Delsarte–Yudin bounds for 13 axes on ℝP⁵ with the double-Gaussian potential exp(−2.5r²) − 0.25 exp(−0.625r²)

N = 13 undirected axes in ℝ⁶ act as classical particles. Two at an angle θ have the distance r = sin θ. The energy E sums exp(−2.5r²) − 0.25 exp(−0.625r²) over all 78 pairs, and E₀ is its minimum. Particles may coincide.

Bounds are rounded outwards (lower ones down, upper ones up). Gaps and the slack on the trial come from the printed bounds.

Write exp(−2.5r²) − 0.25 exp(−0.625r²) as f(t), with t = cos²θ. The zonal polynomials of ℝP⁵ are P₁ = (6t − 1)/5, P₂ = (80t² − 48t + 3)/35, P₃ = (112t³ − 120t² + 30t − 1)/21, P₄ = (2304t⁴ − 3584t³ + 1680t² − 240t + 5)/165, P₅ = (5632t⁵ − 11520t⁴ + 8064t³ − 2240t² + 210t − 3)/143, … By the addition theorem, each structure factor S_k = 1 + (2/13) Σ_pairs P_k(t) is a sum of squares. For h = Σ c_k P_k,
E = 84.5 c₀ − 6.5 h(1) + Σ_pairs (f − h) + 6.5 Σ_(k≥1) c_k S_k,
so E₀ ≥ 84.5 c₀ − 6.5 h(1) if h ≤ f and c₁, c₂, … ≥ 0. Numerically f = −0.00706 + 0.323 P₁ + 0.287 P₂ + 0.113 P₃ + 0.0283 P₄ + 0.00516 P₅ + 0.000737 P₆ + (8.65×10⁻⁵) P₇ + (8.60×10⁻⁶) P₈ + … No coefficient with 1 ≤ k ≤ 20 is below −10⁻⁵.

Linear programs find h, and interval arithmetic proves h ≤ f. The dual optimum (uncertified) gives a particle w partners at each contact point t, and its first negative S_k shows the least degree worth trying next.
degree | t (w) with w ≥ 0.01 | f(t) | lower bound | next S_k ≤ −0.002 (k ≤ 14) | seconds
1 | 0.097 (12) | −0.038 | −2.9273 | – | 0.05

The best of 300 descents has, numerically, 2 kinds of site (12 + 1). Its pairs lie at t = 0.083 (×36), 0.084 (×12), 0.096 (×18), 0.162 (×12), where f = −0.03997, −0.03975, −0.03777, −0.02495 (at the unrounded t). Its S_k start 0.014, 0.70, 1.5, 0.63, 1.2, 0.94, 0.97, 1.1. Its verified energy gives −2.9273 ≤ E₀ ≤ −2.8952. Random positions average −0.551, so the correlation energy (the amount that the upper bound saves) is 2.344. Relative to the correlation energy, the gap is 1.4% at degree 1.

A short certificate is exactly
h = −0.02553 + 0.144 P₁,
with h ≤ f proved on 9 subintervals. It has h(1) = 0.11847 against f(1) = 0.75, so E₀ ≥ −2.9274. Its slack on the trial is 0.0322. From unrounded values, S₁ supplies 40.6% of that. The table shares out the rest, assigning the trial's pairs to the nearest local minimum of f − h.
t | P₁ | f | h | pairs | share of slack
0.097 | −0.084 | −0.03757 | −0.03757 | 78 | 59.4%

The same h gives E₀ ≥ −0.012765N² − 0.059235N for every N.
N | lower | upper
11 | −2.1962 | −2.1688
12 | −2.5490 | −2.5331
13 | −2.9274 | −2.8952
14 | −3.3313 | −3.2820
15 | −3.7607 | −3.7272